Proving the ground-state spin of ions of spin 1 and 3/2 joined by a ligand at 150° as the crystal field varies

The cluster has seven orbitals and nine electrons, with model parameters in eV:
- ion A: orbitals d₁ and d₂ at ε = −12; U = 8, J = 1
- ligand L: orbitals x and y at ε = −6; U = 4, J = 1.2
- ion B: orbitals d₁, d₂ and d₃ at ε = −18; U = 8, J = 1
Each atom has Σ εᵢnᵢ + U Σ nᵢ↑nᵢ↓, plus Kanamori's (U − 5J/2)nᵢnⱼ − 2J Sᵢ·Sⱼ + J(c†ᵢ↑c†ᵢ↓cⱼ↓cⱼ↑ + h.c.) for each pair of its orbitals. The hopping −t Σσ (c†ᵢσ cⱼσ + h.c.) has t = 0.97 for A(d₁)–L(x); t = −0.97 for B(d₁)–L(x); t = 0.26 for A(d₁)–L(y) and B(d₁)–L(y).

Let H(λ) be this Hamiltonian with λ eV added to the levels of A(d₁) and B(d₁). E(S) is the finite model's lowest energy with nine electrons and total spin S. Which spin is lowest at each point of 1 ≤ λ ≤ 5?

Lower bounds are rounded down, intervals where the spin is proved are rounded inwards, and those that contain a crossing outwards. Percentages come from the printed intervals.

Values on a grid prove nothing in between, but each E is a minimum of functions linear in λ, and so is concave. It therefore lies above the chord through any two lower bounds, between their points, and below the straight line ⟨H(λ)⟩ of any one trial state, whose slope is that state's occupation of the raised orbitals. The lower bounds below come from verified Cholesky factorizations (the numbers of multiplets are 490 for S = 1/2 and 224 for S = 3/2; 0.5 s in all), and the lines from the lowest state at each point, rounded upwards.

λ | E(1/2) ≥ | line above E(1/2) | E(3/2) ≥ | line above E(3/2) | other spins ≥
1 | −68.6197 | −70.7875 + 2.168λ | −68.6040 | −70.7637 + 2.1599λ | −68.5764
1.5 | −67.5447 | −70.7451 + 2.1337λ | −67.5325 | −70.7239 + 2.1277λ | −67.5114
2 | −66.4846 | −70.7005 + 2.1081λ | −66.4750 | −70.682 + 2.1036λ | −66.4585
2.1 | −66.2740 | −70.6917 + 2.1038λ | −66.2648 | −70.6737 + 2.0996λ | −66.2491
2.14 | −66.1899 | −70.6882 + 2.1021λ | −66.1846 | −69.127 + 1.375λ | −66.1655
2.2 | −66.0639 | −70.6829 + 2.0997λ | −66.1024 | −69.1076 + 1.3661λ | −66.0401
3 | −64.7642 | −66.1515 + 0.4625λ | −65.0524 | −68.8456 + 1.2645λ | −64.3785
3.35 | −64.6131 | −65.9625 + 0.4029λ | −64.6161 | −68.7358 + 1.2298λ | −63.6563
5 | −64.1183 | −65.2147 + 0.2194λ | −62.6844 | −68.3094 + 1.1251λ | −60.2785

The lines above E(3/2) from λ = 2.2 and 3 meet at λ ≈ 2.57874, at a height of −65.5848. The nearest rival chord, under E(1/2), is at −65.4486 there and clears both ends too, so S = 3/2 on that whole interval. Between λ = 2.14 and 2.2, the chord under E(3/2) minus the line −70.6882 + 2.1021λ above E(1/2) goes from 0.005106 to −0.03882, which gives S = 1/2 from 2.14 up to 2.1469. Between λ = 3.35 and 5, the chord under E(1/2) minus the line −68.7358 + 1.2298λ above E(3/2) goes from 0.00287 to −1.5315, which gives S = 3/2 from 3.35 up to 3.3530. The points were chosen one at a time, each near the middle of a long stretch that was still open. Using every interval's chords and the lines from its two ends, they decide this much:

point added | proved | share of the range left open
1 and 5 | S = 1/2 on (1, 1.02) and (3.87, 5) | 71%
2 | S = 1/2 on (1, 1.39), (1.56, 2.01) and (3.63, 5) | 45%
3 | S = 1/2 on (1, 1.39), (1.56, 2.01) and (3.4, 5); S = 3/2 on (2.37, 3.3) | 16%
2.2 | S = 1/2 on (1, 1.39), (1.56, 2.03) and (3.4, 5); S = 3/2 on (2.15, 3.3) | 9.8%
1.5 | S = 1/2 on (1, 2.03) and (3.4, 5); S = 3/2 on (2.15, 3.3) | 5.5%
2.1 | S = 1/2 on (1, 2.11) and (3.4, 5); S = 3/2 on (2.15, 3.3) | 3.5%
3.35 | S = 1/2 on (1, 2.118) and (3.355, 5); S = 3/2 on (2.148, 3.353) | 0.80%
2.14 | S = 1/2 on (1, 2.1469) and (3.3544, 5); S = 3/2 on (2.1475, 3.353) | 0.050%

The doublet and the quartet cross somewhere in 2.1469 ≤ λ ≤ 2.1475. At λ = 2.14 their lines' slopes are 2.1021 and 1.375, so raising λ favours the quartet. The quartet and the doublet cross somewhere in 3.3530 ≤ λ ≤ 3.3544. At λ = 3.35 their lines' slopes are 1.2298 and 0.4029, so raising λ favours the doublet.